A one-dimensional mixture of two Bose gases and two Fermi gases with contact repulsion

Spinless particles fill an infinite line, with ħ = 1, total density 1 and pair potentials λc δ(x − x′). We bound the ground-state energy per particle, E, at λ = 0.05, 0.2, 1 and 5.

Species | Density | Mass | c with A | c with B | c with C | c with D
A (boson) | 0.1 | 1 | 8 | 2 | 2 | 2
B (boson) | 0.3 | 1 | 2 | 6 | 2 | 4
C (fermion) | 0.4 | 1 | 2 | 2 | – | 2
D (fermion) | 0.2 | 1 | 2 | 4 | 2 | –

Bounds on E and e(γ) are rounded outwards (lower ones down, upper ones up). Gaps come from the printed numbers.

A Lieb–Liniger gas of density n, inverse mass μ and coupling g has the energy density μn³e(γ)/2, with γ = g/(μn). Here e rises from γ at weak coupling to π²/3, and is enclosed from its integral equation, at the unrounded γ. The lowest state of any symmetry is bosonic, so this is a lower bound for any set of species that share μ and g. Split H into such pieces, where the μ's of those that hold a species add to at most its 1/mass, and the g's of those that hold a pair to at most its λc. The pieces' energies add to a lower bound. Like fermions never meet, so their coupling counts as ∞.

λ | Piece | n | μ | g | γ | e(γ) ≥ | Energy
0.05 | ABCD | 1 | 0.07 | 0.1 | 1.43 | 0.8327 | 0.02914
0.05 | BD | 0.5 | 0.15 | 0.1 | 1.33 | 0.7923 | 0.00743
0.05 | A | 0.1 | 0.93 | 0.3 | 3.23 | 1.409 | 0.00066
0.05 | B | 0.3 | 0.78 | 0.1 | 0.427 | 0.3205 | 0.00337
0.05 | C | 0.4 | 0.93 | ∞ | ∞ | 3.289 | 0.09788
0.05 | D | 0.2 | 0.78 | ∞ | ∞ | 3.289 | 0.01026
So E ≥ 0.1487.
0.2 | ABCD | 1 | 0.26 | 0.4 | 1.54 | 0.8778 | 0.1141
0.2 | BD | 0.5 | 0.39 | 0.4 | 2.05 | 1.067 | 0.0260
0.2 | A | 0.1 | 0.74 | 1.2 | 16.2 | 2.615 | 0.0010
0.2 | B | 0.3 | 0.35 | 0.4 | 3.81 | 1.544 | 0.0073
0.2 | C | 0.4 | 0.74 | ∞ | ∞ | 3.289 | 0.0779
0.2 | D | 0.2 | 0.35 | ∞ | ∞ | 3.289 | 0.0046
So E ≥ 0.230.
1 | ABCD | 1 | 0.76 | 2 | 2.63 | 1.2505 | 0.4752
1 | BD | 0.5 | 0.236 | 2 | 16.9 | 2.6399 | 0.0389
1 | A | 0.1 | 0.24 | 6 | 250 | 3.2378 | 0.0004
1 | B | 0.3 | 0.004 | 2 | 1670 | 3.2819 | 0.0002
1 | C | 0.4 | 0.24 | ∞ | ∞ | 3.2898 | 0.0253
1 | D | 0.2 | 0.004 | ∞ | ∞ | 3.2898 | 0.0001
So E ≥ 0.540.
5 | ABCD | 1 | 1 | 10 | 10.0 | 2.310 | 1.1550
So E ≥ 1.155. Unused coupling: AA 30, BB 20, BD 10.

From above, a group of species shares one Lieb–Liniger wavefunction, with μ averaged over its particles and g over its pairs. Groups that overlap are independent, and add the mean field λc n n′ for each two of their species. Separate domains divide the line; n is then the density inside one, and its energy is weighted by its share.

λ | Group | Domain (share) | n | μ | g | γ | e(γ) ≤ | Energy
0.05 | A | 1 (1) | 0.1 | 1 | 0.4 | 4.00 | 1.585 | 0.00079
0.05 | B | 1 (1) | 0.3 | 1 | 0.3 | 1.00 | 0.6393 | 0.00863
0.05 | C | 1 (1) | 0.4 | 1 | ∞ | ∞ | 3.290 | 0.10528
0.05 | D | 1 (1) | 0.2 | 1 | ∞ | ∞ | 3.290 | 0.01316
Mean field adds 0.04100, so E ≤ 0.1689.
0.2 | A | 1 (1) | 0.1 | 1 | 1.6 | 16.0 | 2.609 | 0.0013
0.2 | B | 1 (1) | 0.3 | 1 | 1.2 | 4.00 | 1.585 | 0.0214
0.2 | C | 1 (1) | 0.4 | 1 | ∞ | ∞ | 3.290 | 0.1053
0.2 | D | 1 (1) | 0.2 | 1 | ∞ | ∞ | 3.290 | 0.0132
Mean field adds 0.1640, so E ≤ 0.306.
1 | A | 1 (1) | 0.1 | 1 | 8 | 80.0 | 3.132 | 0.0016
1 | BD | 1 (1) | 0.5 | 1 | ∞ | ∞ | 3.290 | 0.2056
1 | C | 1 (1) | 0.4 | 1 | ∞ | ∞ | 3.290 | 0.1053
Mean field adds 0.5800, so E ≤ 0.893.
5 | AB | 1 (0.38) | 20/19 | 1 | 23.125 | 22.0 | 2.768 | 0.6134
5 | CD | 2 (0.62) | 30/31 | 1 | ∞ | ∞ | 3.290 | 0.9243
So E ≤ 1.538.

Method | λ = 0.05 | λ = 0.2 | λ = 1 | λ = 5
E ≥, pieces of one species (0.03 s per λ) | 0.1278 | 0.141 | 0.156 | 0.162
E ≥, pieces of up to two species (0.1 s) | 0.1402 | 0.200 | 0.364 | 0.505
E ≥, pieces of up to three species (0.2 s) | 0.1471 | 0.223 | 0.484 | 0.870
E ≥, pieces of up to four species (0.2 s) | 0.1487 | 0.230 | 0.540 | 1.155
E ≤, all independent | 0.1689 | 0.306 | 0.977 | 4.263
E ≤, one group | 1.6450 | 1.645 | 1.645 | 1.645
E ≤, all apart | 0.6403 | 0.906 | 1.326 | 1.567
E ≤, best grouping | 0.1689 | 0.306 | 0.893 | 1.538
best gap/upper bound | 12% | 25% | 40% | 25%